Bounds from concavity in the t–J model on a chain with four-rings and four sites per cell at n = 1/2

Spin-½ electrons move on an infinite one-dimensional lattice with sites A, B, C and D in each cell, and the operators c are projected so that no site is doubly occupied. Each cell's bonds, with the far end's cell offset in brackets, are of two types:
  α: A–C, B–D, A–C(1), B–D(1)
  β: C–D, C–D(1)
Coordination numbers are 2 for A and B, and 4 for C and D.

  H = Σ_bonds [−t T_ij + J(S_i·S_j − (1/4) n_i n_j)],

with T_ij = Σ_σ (c†_iσ c_jσ + h.c.), n_i = n_i↑ + n_i↓ and S_i the spin at i. Here t = 1 and J = 0.5. There are n = 1/2 electrons per site, or 2 per cell, and e is the ground-state energy per site. What do energy bounds at other values of J prove about w = ⟨∂H/∂J⟩ per site, in any ground state at J = 0.5?

Bounds on e and w are rounded outwards (lower ones down, upper ones up). Gaps come from the printed numbers.

Here w = ⟨S_i·S_j on α bonds⟩ − 0.25⟨n_i n_j on α bonds⟩ + 0.5⟨S_i·S_j on β bonds⟩ − 0.125⟨n_i n_j on β bonds⟩, averaged over equivalent terms. The ground state at J = 0.5 is a trial state at any other J, so e(J) ≤ e(0.5) + (J − 0.5)w. A lower bound at a larger J therefore limits w from below, and one at a smaller J from above.

Lower bounds come from Anderson's argument. In a symmetry-averaged state equivalent terms have equal means, so one cell of H − μ Σ n_i has the same mean as any cluster operator h with the same total coefficient for each type of term. That mean is at least the lowest level of h over all particle numbers. The equivalent sites are A ~ B and C ~ D. The coefficients are optimized on the sites A0 A1 C1 D1 D2, and then on A0 B0 C0 A1 B1 C1 D1 B2 C2 D2, there with T_ij and S_i·S_j allowed on further pairs, in 8 s a point. Sites are named by position, so B1 is site B of cell 1. Upper bounds are from matrix-product states of bond dimension up to 56. The gap between the two is given relative to the energy that the upper bound gains over uncorrelated sites, filled at random.

At J = 0.5, with sites numbered from 1 as listed, the coefficients on five sites, at μ = −0.03, round to
  h = −4(T_13 + T_23)/2 − 2(T_34 + T_35)/2 + 2(S_1·S_3 + S_2·S_3)/2 + (S_3·S_4 + S_3·S_5)/2 − 0.5(n_1 n_3 + n_2 n_3)/2 − 0.25(n_3 n_4 + n_3 n_5)/2 + 0.06(n_1 + n_2)/2 + 0.31 n_3 − 0.25(n_4 + n_5)/2.
With 0, 1, 2, … electrons the lowest levels are about 0.00, −3.01, −4.027, −4.031, −3.83, −1.81. The proved minimum gives e ≥ [−4.0309 − 0.03 × 2]/4 ≥ −1.023.

At J = 1, the coefficients on five sites, at μ = −0.49, round to
  h = −4(T_13 + T_23)/2 − 2(T_34 + T_35)/2 + 4(S_1·S_3 + S_2·S_3)/2 + 2(S_3·S_4 + S_3·S_5)/2 − (n_1 n_3 + n_2 n_3)/2 − 0.5(n_3 n_4 + n_3 n_5)/2 + 0.98(n_1 + n_2)/2 + 1.07 n_3 − 0.09(n_4 + n_5)/2.
The levels are about 0.00, −2.46, −3.597, −3.592, −3.31, −1.89. The proved minimum gives e ≥ [−3.5967 − 0.49 × 2]/4 ≥ −1.145. A separate certificate, not shown, has less rounded coefficients, and its own minimum over all particle numbers gives −1.144.

The table's other lower bounds, including all those on 10 sites, come from separate certificates that are not shown. Unless stated otherwise, what follows uses the better lower bound in each row.
J | lower bound, 5 sites | lower bound, 10 sites | upper bound | uncorrelated sites | gap
0 | −0.910 | −0.800 | – | – | –
0.125 | −0.937 | −0.817 | – | – | –
0.25 | −0.965 | −0.835 | −0.786 | −0.023 | 6.4%
0.375 | −0.994 | −0.854 | – | – | –
0.5 | −1.023 | −0.875 | −0.823 | −0.047 | 6.7%
0.75 | −1.082 | −0.919 | – | – | –
1 | −1.144 | −0.966 | −0.909 | −0.094 | 7.0%
1.5 | −1.273 | −1.070 | – | – | –
2 | −1.408 | −1.192 | – | – | –

The chords from J = 0.5 are:
  to 0: w ≤ (−0.823 + 0.800)/0.5 ≤ −0.046
  to 0.125: w ≤ (−0.823 + 0.817)/0.375 ≤ −0.016
  to 0.25: w ≤ (−0.823 + 0.835)/0.25 ≤ 0.048
  to 0.375: w ≤ (−0.823 + 0.854)/0.125 ≤ 0.248
  to 0.75: w ≥ (−0.919 + 0.823)/0.25 ≥ −0.384
  to 1: w ≥ (−0.966 + 0.823)/0.5 ≥ −0.286
  to 1.5: w ≥ (−1.070 + 0.823) ≥ −0.247
  to 2: w ≥ (−1.192 + 0.823)/1.5 ≥ −0.246
So −0.246 ≤ w ≤ −0.046, from J = 2 and 0. The trial state has −0.157 (uncertified). With five sites the range is −0.390 to 0.174. The short chord to 0.75 is not the best, and over so small a step the gap 0.052 amounts to 0.21 in w.

At J = 0.25 the best chords go to 1.5 and 0: w ≥ (−1.070 + 0.786)/1.25 ≥ −0.228 and w ≤ (−0.786 + 0.800)/0.25 ≤ 0.056, against −0.145 in the trial state.
At J = 1 the best chords go to 2 and 0: w ≥ (−1.192 + 0.909) ≥ −0.283 and w ≤ (−0.909 + 0.800) ≤ −0.109, against −0.183 in the trial state.
These two ranges overlap, so they do not prove that w changes at all. Concavity also fills in the table: e(0.625) is at least the average of −0.875 and −0.919, so at least −0.897, and at most −0.823 + 0.125 × (−0.046) ≤ −0.828.